A parabolic quantum dot with Rashba coupling in a magnetic field

An electron in the continuum plane has H = ½π² + 2r² + (σ_xπ_y − σ_yπ_x) − 0.25σ_z, with π = p + 1.5(−y, x) for a field B = 3, Pauli matrices σ and ħ = m = e = 1. Enclose E, the second level with J = L_z + σ_z/2 = 1/2.

Bounds, including intermediate ones, are rounded outwards (lower ones down, upper ones up). Relative gaps and percentages come from the printed numbers.

The Fock–Darwin frequencies are Ω = √(4 + 2.25) = 2.5 and Ω ± B/2 = 4 and 1. With n₊ and n₋ circular quanta, L_z = n₊ − n₋ and the energy is 2.5 + 4n₊ + n₋ − 0.25σ_z. The coupling raises n₊ while turning ↑ to ↓, with the squared element (1·4)²(n₊ + 1)/2.5 = 6.4(n₊ + 1), and raises n₋ while turning ↓ to ↑, with 0.4(n₋ + 1). The sector is a chain with energies aᵢ and bonds bᵢ from i to i + 1:
i | n₊, n₋, spin | aᵢ | bᵢ²
0 | 0, 0, ↑ | 2.25 | 6.4
1 | 1, 0, ↓ | 6.75 | 0.4
2 | 1, 1, ↑ | 7.25 | 12.8
3 | 2, 1, ↓ | 11.75 | 0.8
4 | 2, 2, ↑ | 12.25 | 19.2
5 | 3, 2, ↓ | 16.75 | 1.2
6 | 3, 3, ↑ | 17.25 | 25.6
7 | 4, 3, ↓ | 21.75 | 1.6
8 | 4, 4, ↑ | 22.25 | 32
9 | 5, 4, ↓ | 26.75 | 2

Cutting the chain gives upper bounds. For lower bounds, Cauchy–Schwarz trades each bond b of the tail for shifts −w and −b²/w of its two sites. If the tail then stays above ε, there are at most as many levels below ε as negative pivots dᵢ = aᵢ − ε − bᵢ²/dᵢ₊₁.

Keep 4 sites, with w alternating between 0.15 and 1.7 from b₃ on. Site 4 becomes 12.25 − 1.7 − 0.8/0.15 ≥ 5.216, and site 5 becomes 16.75 − 0.15 − 19.2/1.7 ≥ 5.305. Every two sites these rise by 2.3 and 1.2. At ε = 5.157:
  d₃ = 6.593 − 0.15 ≈ 6.443
  d₂ = 2.093 − 12.8/6.443 ≈ 0.10635
  d₁ = 1.593 − 0.4/0.10635 ≈ −2.168
  d₀ = −2.907 + 6.4/2.168 ≈ 0.045
With one negative pivot, E ≥ 5.157. The plain cut at ε = 5.192 has
  d₃ = 6.558
  d₂ = 2.058 − 12.8/6.558 ≈ 0.10619
  d₁ = 1.558 − 0.4/0.10619 ≈ −2.209
  d₀ = −2.942 + 6.4/2.209 ≈ −0.045
With two negative pivots, E ≤ 5.192.

Keep 8 sites, with w alternating between 0.11 and 1.5 from b₇ on. Site 8 becomes 22.25 − 1.5 − 1.6/0.11 ≥ 6.204545454, and site 9 becomes 26.75 − 0.11 − 32/1.5 ≥ 5.306666666. Every two sites these rise by 1.4 and 0.73. At ε = 5.158227123:
  d₇ = 16.591772877 − 0.11 ≈ 16.4817729
  d₆ = 12.091772877 − 25.6/16.4817729 ≈ 10.53854191
  d₅ = 11.591772877 − 1.2/10.53854191 ≈ 11.4779051323
  d₄ = 7.091772877 − 19.2/11.4779051323 ≈ 5.41899376106
  d₃ = 6.591772877 − 0.8/5.41899376106 ≈ 6.444143993249
  d₂ = 2.091772877 − 12.8/6.444143993249 ≈ 0.10547337571
  d₁ = 1.591772877 − 0.4/0.10547337571 ≈ −2.200653385
  d₀ = −2.908227123 + 6.4/2.200653385 ≈ 0.000000062
With one negative pivot, E ≥ 5.158227123. The plain cut at ε = 5.158227224 has
  d₇ = 16.591772776
  d₆ = 12.091772776 − 25.6/16.591772776 ≈ 10.548839399
  d₅ = 11.591772776 − 1.2/10.548839399 ≈ 11.47801618586
  d₄ = 7.091772776 − 19.2/11.47801618586 ≈ 5.4190098447
  d₃ = 6.591772776 − 0.8/5.4190098447 ≈ 6.44414433041
  d₂ = 2.091772776 − 12.8/6.44414433041 ≈ 0.10547337864
  d₁ = 1.591772776 − 0.4/0.10547337864 ≈ −2.200653381
  d₀ = −2.908227224 + 6.4/2.200653381 ≈ −0.000000033
With two negative pivots, E ≤ 5.158227224.

In exact arithmetic, with gaps relative to the oscillator energy 2.5:
sites | first w | lower | upper | relative gap | seconds
2 | 1.18 | 4.7 | 7.9 | 1.3 | 0.04
3 | 2 | 5.1 | 7.0 | 0.76 | 0.04
4 | 0.15 | 5.157 | 5.192 | 0.014 | 0.04
5 | 1.7 | 5.1580 | 5.1661 | 0.0032 | 0.04
6 | 0.12 | 5.15822 | 5.15833 | 4.4e-5 | 0.04
8 | 0.11 | 5.158227123 | 5.158227224 | 4.0e-8 | 0.04

The eigenstate's weights on sites 0 to 7 are about 0.0154, 0.0203, 0.7317, 0.2255, 0.0061, 9.0e-4, 9.7e-6 and 9.1e-7 (uncertified). The unrounded weights of all sites give ⟨σ_z⟩ ≈ 0.506. Second-order perturbation theory from site 1 gives 6.75 + 6.4/4.5 − 0.4/0.5 ≈ 7.372, which is above the best upper bound by 89% of 2.5.

The lowest level at six values of J:
J | without the coupling | lower | upper
3/2 | 6.25 | 4.25586 | 4.25587
1/2 | 2.25 | 1.10064 | 1.10065
−1/2 | 2.75 | 1.75372 | 1.75373
−3/2 | 3.75 | 2.52904 | 2.52905
−5/2 | 4.75 | 3.34858 | 3.34859
−7/2 | 5.75 | 4.19320 | 4.19321
Of these, J = 1/2 is the lowest. Any other J has n₊ ≥ 2 or n₋ ≥ 4, so its quanta carry at least 4. Completing squares with a share 0.65 of that energy absorbs the coupling, and leaves at least 2.5 + 0.35·4 + min(−0.25 − 1.6/0.65, 0.25 − 0.4/0.65) ≥ 1.188, so J = 1/2 is the ground state.